Sharing the field among bonds: the XYZ model in a field on a graph of five sites and seven bonds

Each site has a spin ½ with Pauli matrices X, Y, Z, and a string is a product of these. Enclose the lowest eigenvalue E₀ of
  (a) H = −5X₁X₂ + Y₁Y₂ + Z₁Z₂ − 5X₁X₃ + Y₁Y₃ + Z₁Z₃ − 3X₂X₃ − Y₂Y₃ − 5X₂X₄ + Y₂Y₄ + Z₂Z₄ − 5X₂X₅ + Y₂Y₅ + Z₂Z₅ − 5X₃X₄ + Y₃Y₄ + Z₃Z₄ − 5X₃X₅ + Y₃Y₅ + Z₃Z₅ − 3Z₁ − 8Z₂ − 8Z₃ − 3Z₄ − 3Z₅
  (b) H = −2X₁X₂ + Y₁Y₂ − 2X₁X₃ + Y₁Y₃ − 4X₂X₃ − 2Y₂Y₃ − 2X₂X₄ + Y₂Y₄ − 2X₂X₅ + Y₂Y₅ − 2X₃X₄ + Y₃Y₄ − 2X₃X₅ + Y₃Y₅ − 8Z₁ − 6Z₂ − 6Z₃ − 8Z₄ − 8Z₅
  (c) H = −19X₁X₂ − 9Y₁Y₂ − Z₁Z₂ − 7X₁X₃ − 2Y₁Y₃ + 2Z₁Z₃ − 9X₂X₃ − 4Y₂Y₃ − 18X₂X₄ − 8Y₂Y₄ − 7X₂X₅ − 2Y₂Y₅ + 2Z₂Z₅ − 18X₃X₄ − 8Y₃Y₄ − 19X₃X₅ − 9Y₃Y₅ − Z₃Z₅ − 18Z₁ − 36Z₂ − 36Z₃ − 24Z₄ − 18Z₅

Bounds are rounded outwards (lower ones down, upper ones up). Percentages come from the rounded numbers as printed.

(a) Giving each term its own lowest eigenvalue, E₀ ≥ −71. On one bond, ZZ = q = ±1 is conserved, so YY = −qXX and the second Z is q times the first. That leaves two anticommuting strings, so xXX + yYY + zZZ with fields −b and −b′ has the lowest level qz − √((x − qy)² + (b + qb′)²), listed below for q = 1 and then −1. Each site's field may be divided among its bonds so as to raise the total. Split H into the left sides of
  −5X₁X₂ + Y₁Y₂ + Z₁Z₂ − (3/2)Z₁ − (5/2)Z₂ ≥ min(1 − √(6² + 4²), −1 − √(4² + 1²)) = 1 − 2√13
  −5X₁X₃ + Y₁Y₃ + Z₁Z₃ − (3/2)Z₁ − 2Z₃ ≥ min(1 − √(6² + (7/2)²), −1 − √(4² + (1/2)²)) = 1 − √193/2
  −3X₂X₃ − Y₂Y₃ − (3/2)Z₂ − 2Z₃ ≥ min(−√(2² + (7/2)²), −√(4² + (1/2)²)) = −√65/2
  −5X₂X₄ + Y₂Y₄ + Z₂Z₄ − 2Z₂ − (3/2)Z₄ ≥ 1 − √193/2
  −5X₂X₅ + Y₂Y₅ + Z₂Z₅ − 2Z₂ − (3/2)Z₅ ≥ 1 − √193/2
  −5X₃X₄ + Y₃Y₄ + Z₃Z₄ − 2Z₃ − (3/2)Z₄ ≥ 1 − √193/2
  −5X₃X₅ + Y₃Y₅ + Z₃Z₅ − 2Z₃ − (3/2)Z₅ ≥ 1 − √193/2
So E₀ ≥ 6 − 2√13 − √65/2 − 5√193/2 ≥ −39.9734.

For an upper bound, take these blocks side by side (unnormalized, with Z = 1 on ↑):
  4|↑⟩ + 3|↓⟩ on site 1, with ⟨X₁⟩ = 24/25, ⟨Y₁⟩ = 0, ⟨Z₁⟩ = 7/25
  3|↑⟩ + 2|↓⟩ on site 2, with ⟨X₂⟩ = 12/13, ⟨Y₂⟩ = 0, ⟨Z₂⟩ = 5/13
  3|↑⟩ + 2|↓⟩ on site 3, with ⟨X₃⟩ = 12/13, ⟨Y₃⟩ = 0, ⟨Z₃⟩ = 5/13
  4|↑⟩ + 3|↓⟩ on site 4, with ⟨X₄⟩ = 24/25, ⟨Y₄⟩ = 0, ⟨Z₄⟩ = 7/25
  4|↑⟩ + 3|↓⟩ on site 5, with ⟨X₅⟩ = 24/25, ⟨Y₅⟩ = 0, ⟨Z₅⟩ = 7/25
A term's mean is the product of its parts' means in the blocks. This gives ⟨H⟩ = −5·(24/25)·(12/13) + (7/25)·(5/13) − 5·(24/25)·(12/13) + (7/25)·(5/13) − 3·(12/13)·(12/13) − 5·(12/13)·(24/25) + (5/13)·(7/25) − 5·(12/13)·(24/25) + (5/13)·(7/25) − 5·(12/13)·(24/25) + (5/13)·(7/25) − 5·(12/13)·(24/25) + (5/13)·(7/25) − 3·(7/25) − 8·(5/13) − 8·(5/13) − 3·(7/25) − 3·(7/25) ≤ −37.1685.

Hence −39.9734 ≤ E₀ ≤ −37.1685, a gap of 7.5% of the trial energy's depth below the spectrum's mean (at 0). Numerically (uncertified) E₀ ≈ −37.3444, so the lower bound has 94% of the slack.

(b) Term by term, E₀ ≥ −60. Split H into the left sides of
  −2X₁X₂ + Y₁Y₂ − (9/2)Z₁ − (1/2)Z₂ ≥ min(−√(3² + 5²), −√(1² + 4²)) = −√34
  −2X₁X₃ + Y₁Y₃ − (7/2)Z₁ − (3/2)Z₃ ≥ min(−√(3² + 5²), −√(1² + 2²)) = −√34
  −4X₂X₃ − 2Y₂Y₃ − 3Z₂ − 3Z₃ ≥ min(−√(2² + 6²), −√(6² + 0²)) = −2√10
  −2X₂X₄ + Y₂Y₄ − Z₂ − 4Z₄ ≥ min(−√(3² + 5²), −√(1² + 3²)) = −√34
  −2X₂X₅ + Y₂Y₅ − (3/2)Z₂ − (7/2)Z₅ ≥ −√34
  −2X₃X₄ + Y₃Y₄ − Z₃ − 4Z₄ ≥ −√34
  −2X₃X₅ + Y₃Y₅ − (1/2)Z₃ − (9/2)Z₅ ≥ −√34
So E₀ ≥ −2√10 − 6√34 ≥ −41.3103.

For an upper bound, take these blocks side by side:
  7|↑↑↑⟩ + |↑↓↓⟩ + |↓↑↓⟩ + |↓↓↑⟩ on sites 1, 2 and 3, with ⟨Z₁⟩ = ⟨Z₂⟩ = ⟨Z₃⟩ = 12/13, ⟨X₂⟩ = ⟨Y₂⟩ = ⟨X₃⟩ = ⟨Y₃⟩ = 0, ⟨X₁X₂⟩ = ⟨X₁X₃⟩ = ⟨X₂X₃⟩ = 4/13, ⟨Y₁Y₂⟩ = ⟨Y₁Y₃⟩ = ⟨Y₂Y₃⟩ = −3/13
  |↑⟩ on site 4, with ⟨X₄⟩ = ⟨Y₄⟩ = 0, ⟨Z₄⟩ = 1
  |↑⟩ on site 5, with ⟨X₅⟩ = ⟨Y₅⟩ = 0, ⟨Z₅⟩ = 1
This gives ⟨H⟩ = −2·(4/13) − 3/13 − 2·(4/13) − 3/13 − 4·(4/13) − 2·(−3/13) − 8·(12/13) − 6·(12/13) − 6·(12/13) − 8 − 8 = −480/13 ≤ −36.9230.

Hence −41.3103 ≤ E₀ ≤ −36.9230, a gap of 12% of the trial energy's depth below the spectrum's mean (at 0). Numerically E₀ ≈ −38.6304, so the lower bound has 61% of the slack.

(c) Term by term, E₀ ≥ −277. Split H into the left sides of
  −19X₁X₂ − 9Y₁Y₂ − Z₁Z₂ − 12Z₁ − 12Z₂ ≥ min(−1 − √(10² + 24²), 1 − √(28² + 0²)) = −27
  −7X₁X₃ − 2Y₁Y₃ + 2Z₁Z₃ − 6Z₁ − 6Z₃ ≥ min(2 − √(5² + 12²), −2 − √(9² + 0²)) = −11
  −9X₂X₃ − 4Y₂Y₃ − 6Z₂ − 6Z₃ ≥ min(−√(5² + 12²), −√(13² + 0²)) = −13
  −18X₂X₄ − 8Y₂Y₄ − 12Z₂ − 12Z₄ ≥ min(−√(10² + 24²), −√(26² + 0²)) = −26
  −7X₂X₅ − 2Y₂Y₅ + 2Z₂Z₅ − 6Z₂ − 6Z₅ ≥ −11
  −18X₃X₄ − 8Y₃Y₄ − 12Z₃ − 12Z₄ ≥ −26
  −19X₃X₅ − 9Y₃Y₅ − Z₃Z₅ − 12Z₃ − 12Z₅ ≥ −27
So E₀ ≥ −141.

Both values of q tie on every bond, as these fields are tuned to make a product state exact. With ⟨Z⟩ = 2/3 and ⟨X⟩ = √5/3 on every site, ⟨H⟩ = −97·(5/9) + 2·(4/9) − 132·(2/3) = −141. The bounds meet, so E₀ = −141.